Hydrogen near a hard hyperbolic hollow

Let r₁ and r₂ be the distances from z = −1 and z = 1 on the axis. An electron is kept to r₁ − r₂ > 1, with ψ = 0 on the boundary and H = −½∇² − 1/r₂, in atomic units. Enclose E, the lowest level with L_z = 2, in the 3D continuum.

Bounds are rounded outwards (lower ones down, upper ones up), as are the least and greatest ratios before they are added. Gaps come from the printed numbers.

Removing the wall gives E ≥ −1/18.

With ξ, η = (r₁ ± r₂)/2 and ψ = (x + iy)² f(ξ)g(η), 2r₁r₂(H − ε)ψ/ψ = α(ξ) + β(η), where
  αf = (1 − ξ²)f″ − 6ξf′ − (2εξ² + 2ξ)f,
  βg = (η² − 1)g″ + 6ηg′ + (2εη² − 2η)g.
For positive f and g that vanish at the wall, min α + min β ≥ 0 proves E ≥ ε, and max α + max β ≤ 0 proves E ≤ ε, since (H − ε)ψ/ψ then has one sign (Barta). Write ε = −p²/2. Put t = (ξ − 1)/(ξ + 1) in f and η = 1 − ½t in g, with derivatives in t from now on. The form f = e^(−pξ)(ξ + 1)^σ u(t), with σ = 1/p − 3, keeps α bounded. When a quotient's numerator and denominator are expanded in t^j(1 − t)^(n − j), it is a weighted mean of the ratios of their coefficients.

At p = 0.187:
  34969αu = −(34969t − 69938t² + 34969t³)u″ − (104907 + 68091.188t − 199155t²)u′ − (275758.951039 + 356907t)u,
  u = 1 + 3t + t²,
  α = (−590479.951039 − 1668209.417117t − 745321.327039t² − 28535t³)/[34969(1 + 3t + t²)],
  with ratios −590479.951039/34969 ≈ −16.886, −3439649.270234/209814 ≈ −16.394, −5853180.01439/349690 ≈ −16.738, −3032545.695195/174845 ≈ −17.344.
  βg = −(4t − t²)g″ − (12 − 6t)g′ − (2.034969 − 1.034969t + 0.00874225t²)g, and a finite β needs g″(1) = −2g′(1),
  g = (1 − t)(11 − 7t + t²) = 11 − 18t + 8t² − t³,
  β = (193.615341 − 122.370558t + 14.62408325t² + 1.09616475t³ − 0.00874225t⁴)/(11 − 7t + t²),
  with ratios 193.615341/11 ≈ 17.601, 652.090806/37 ≈ 17.624, 809.20445525/46 ≈ 17.591, 437.69402125/25 ≈ 17.508, 86.95628875/5 ≈ 17.391.
Since −17.35 + 17.39 > 0, E ≥ −0.017485.

At p = 0.184:
  529αu = −(529t − 1058t² + 529t³)u″ − (1587 + 1128.656t − 3105t²)u′ − (4320.074176 + 5712t)u,
  u = 1 + 4t + 3t²,
  α = (−10668.074176 − 40202.920704t − 23812.158528t² − 1680t³)/[529(1 + 4t + 3t²)],
  with ratios −10668.074176/529 ≈ −20.166, −72207.143232/3703 ≈ −19.500, −136222.222464/7406 ≈ −18.393, −76363.153408/4232 ≈ −18.044.
  βg = −(4t − t²)g″ − (12 − 6t)g′ − (2.033856 − 1.033856t + 0.008464t²)g,
  g = (1 − t)(9 − 6t + t²) = 9 − 15t + 7t² − t³,
  β = (161.695296 − 112.49216t + 15.686832t² + 1.08464t³ − 0.008464t⁴)/(9 − 6t + t²),
  with ratios 161.695296/9 ≈ 17.966, 534.289024/30 ≈ 17.810, 648.382128/37 ≈ 17.524, 341.763008/20 ≈ 17.088, 65.966144/4 ≈ 16.492.
Since −18.04 + 17.97 < 0, E ≤ −0.016928.

Polynomials fitted to flatten α and β do better, and are checked exactly. Numerical solutions guide the fits and each ε. The ranges are taken at ε ≈ E, and gaps are relative to the free level's binding 1/18.
degree | range of α | range of β | lower | upper | relative gap | seconds
2 | 0.040 | 5.0 | −0.0186 | −0.0150 | 0.065 | 0.1
3 | 5.3e-4 | 0.054 | −0.017293 | −0.017255 | 6.8e-4 | 0.1
4 | 3.8e-6 | 0.0074 | −0.0172648 | −0.0172598 | 9.0e-5 | 0.1
6 | 1.4e-9 | 3.2e-5 | −0.017262219 | −0.017262196 | 4.1e-7 | 0.1
α and β approach the separation constants −17.58 and 17.58 (uncertified).

Scaling the wall and both foci together:
nucleus's z | lower | upper
0.7 | −0.016952 | −0.016951
0.9 | −0.017158 | −0.017157
1 | −0.017263 | −0.017262
1.4 | −0.017699 | −0.017698